Lowest level of a quantum-well structure with 200 meV barriers

In this cross-section the outer rectangles reach to infinity. The inner columns are 6, 4 and 3 nm wide, and the inner rows, from the top, 8 and 3 nm high.

  1    2    3    4    5
  6   [7]  [8]   9   10
[11] [12] [13] [14] [15]
 16   17  [18] [19]  20

Brackets mark the well material, with V = 0 and effective mass m = 0.1. Elsewhere V = 200 meV and m = 0.1. Bound the lowest level E of −∇·c∇ + V in the plane, where c = (38.1/m) meV·nm², and its binding energy below the continuum of the quantum wells. Where is the coarse lower bound's slack?

Bounds, including those on the binding energy, are rounded outwards (lower ones down, upper ones up). Gaps and binding energies come from the printed bounds.

In meV and nm, c = 381.0 throughout. Motion along any one column or row costs at least that line's one-dimensional lowest level ε.

line | well widths | ε ≥
column 1, 6, 11, 16 | 3 nm | 101.9
column 2, 7, 12, 17 | 11 nm | 19.7
column 3, 8, 13, 18 | unbounded | 0
column 4, 9, 14, 19 | unbounded | 0
column 5, 10, 15, 20 | 3 nm | 101.9
row 1, 2, 3, 4, 5 | no well | 200
row 6, 7, 8, 9, 10 | 10 nm | 22.8
row 11, 12, 13, 14, 15 | unbounded | 0
row 16, 17, 18, 19, 20 | 7 nm | 38.6

The outermost lines put the continuum's edge between 38.6925 and 38.6926. With ε as the potential along the other axis, and c throughout, the adiabatic bound is E ≥ 19.9 by columns and 27.3 by rows. Hard walls around a 10×11 nm rectangle give E ≤ 381.0×221π²/12100 ≤ 68.7, too high to show binding.

Hersch's method gives each shared border its own number p, and adds p∫ψ² over that border to the energy on one side and −p∫ψ² on the other, which changes nothing in total. Each rectangle then separates into intervals with these Robin coefficients at their ends (c∂ψ/∂n + pψ = 0), and E is at least the lowest rectangle's level. The table gives each interval's two coefficients and its ground state, with rounded constants and coordinates measured within the rectangle, and adds up the exact levels, each rounded down.

rectangle | x ends: ground state | y ends: ground state | level ≥
1 | (open, −208): exp(0.546x) | (−140, open): exp(−0.367y) | 200 − 113.6 − 51.5 = 34.9
2 | (208, 26): sin(0.239x + 0.41) | (−266, open): exp(−0.698y) | 200 + 21.8 − 185.8 = 36.0
3 | (−26, 224): sin(0.228(4−x) + 0.37) | (−266, open): exp(−0.698y) | 200 + 19.7 − 185.8 = 33.9
4 | (−224, 248): sinh(0.586(3−x) + 1.5) | (−116, open): exp(−0.304y) | 200 − 130.9 − 35.4 = 33.7
5 | (−248, open): exp(−0.651x) | (−36, open): exp(−0.0945y) | 200 − 161.5 − 3.5 = 35.0
6 | (open, −242): exp(0.635x) | (−68, 140): sinh(0.170(8−y) + 0.50) | 200 − 153.8 − 11.1 = 35.1
7 | (242, 12): sin(0.227x + 0.34) | (18, 266): sin(0.193(8−y) + 0.27) | 19.7 + 14.1 = 33.8
8 | (−12, 214): sin(0.255(4−x) + 0.43) | (−8, 266): sin(0.152(8−y) + 0.21) | 24.8 + 8.8 = 33.6
9 | (−214, 118): cosh(0.573(3−x) + 0.61) | (−124, 116): cosh(0.326(8−y) + 1.7) | 200 − 125.0 − 40.4 = 34.6
10 | (−118, open): exp(−0.310x) | (−222, 36): cosh(0.583(8−y) + 0.16) | 200 − 36.6 − 129.4 = 34.0
11 | (open, −128): exp(0.336x) | (248, 68): cos(0.449y − 0.97) | −43.1 + 76.6 = 33.5
12 | (128, −26): sin(0.118x + 0.34) | (160, −18): sin(0.274y + 0.58) | 5.3 + 28.6 = 33.9
13 | (26, 70): cos(0.236x − 0.28) | (32, 8): cos(0.182y − 0.43) | 21.1 + 12.6 = 33.7
14 | (−70, 118): sinh(0.115(3−x) + 0.39) | (20, 124): cos(0.319y − 0.16) | −5.1 + 38.8 = 33.7
15 | (−118, open): exp(−0.310x) | (60, 222): cos(0.429y − 0.35) | −36.6 + 70.1 = 33.5
16 | (open, −32): exp(0.0840x) | (open, −248): exp(0.651y) | 200 − 2.7 − 161.5 = 35.8
17 | (32, −192): cosh(0.506x + 0.17) | (open, −160): exp(0.420y) | 200 − 97.4 − 67.2 = 35.4
18 | (192, 26): sin(0.309x + 0.55) | (open, −32): exp(0.0840y) | 36.4 − 2.7 = 33.7
19 | (−26, 244): sin(0.303(3−x) + 0.44) | (open, −20): exp(0.0525y) | 34.8 − 1.1 = 33.7
20 | (−244, open): exp(−0.640x) | (open, −60): exp(0.157y) | 200 − 156.3 − 9.5 = 34.2

Hence E ≥ 33.5, set by rectangles 11 and 15. Subdividing tightens this. Each row below uses the optimal p on its grid for the lower bound, and Rayleigh–Ritz with piecewise biquadratic functions for the upper one. Those end in exponential tails.

parts per inner side | per open side | numbers p | lower | upper | gap/binding | time
1 | 1 | 31 | 33.86 | 37.75 | 118% | 10 ms
2 | 2 | 142 | 34.95 | 35.63 | 21% | 30 ms
4 | 4 | 604 | 35.26 | 35.40 | 4.2% | 70 ms
8 | 8 | 2488 | 35.354 | 35.388 | 1.0% | 0.4 s
16 | 17 | 10676 | 35.3786 | 35.3871 | 0.26% | 2.8 s

It binds by 3.3054 to 3.3140 meV (the table divides by the first), where the adiabatic bound allows 11.4 and the certificate 5.2.

With undivided rectangles, the best p makes all 20 levels equal, and their Lagrange multipliers act as probabilities. On the best trial state the 20 inequalities have a total slack of 35.3871 − 33.86 ≈ 1.5. The shares, uncertified, are:

rectangle | multiplier | trial probability | slack
7 | 25.3% | 27.2% | 1.7%
8 | 15.9% | 17.9% | 8.7%
18 | 18.6% | 16.0% | 14.4%
13 | 10.8% | 11.2% | 14.5%
12 | 9.4% | 9.3% | 7.5%
19 | 10.9% | 9.1% | 2.3%
14 | 3.2% | 3.2% | 2.7%
17 | 1.6% | 1.8% | 32.2%
9 | 1.0% | 1.2% | 7.8%
20 | 0.9% | 0.8% | 2.0%
6 | 0.5% | 0.6% | 2.2%
15 | 0.7% | 0.6% | 1.3%
11 | 0.6% | 0.5% | 0.8%
10 | 0.1% | 0.1% | 0.7%
16 | 0.1% | 0.1% | 0.8%
the other five together | 0.4% | 0.4% | 0.4%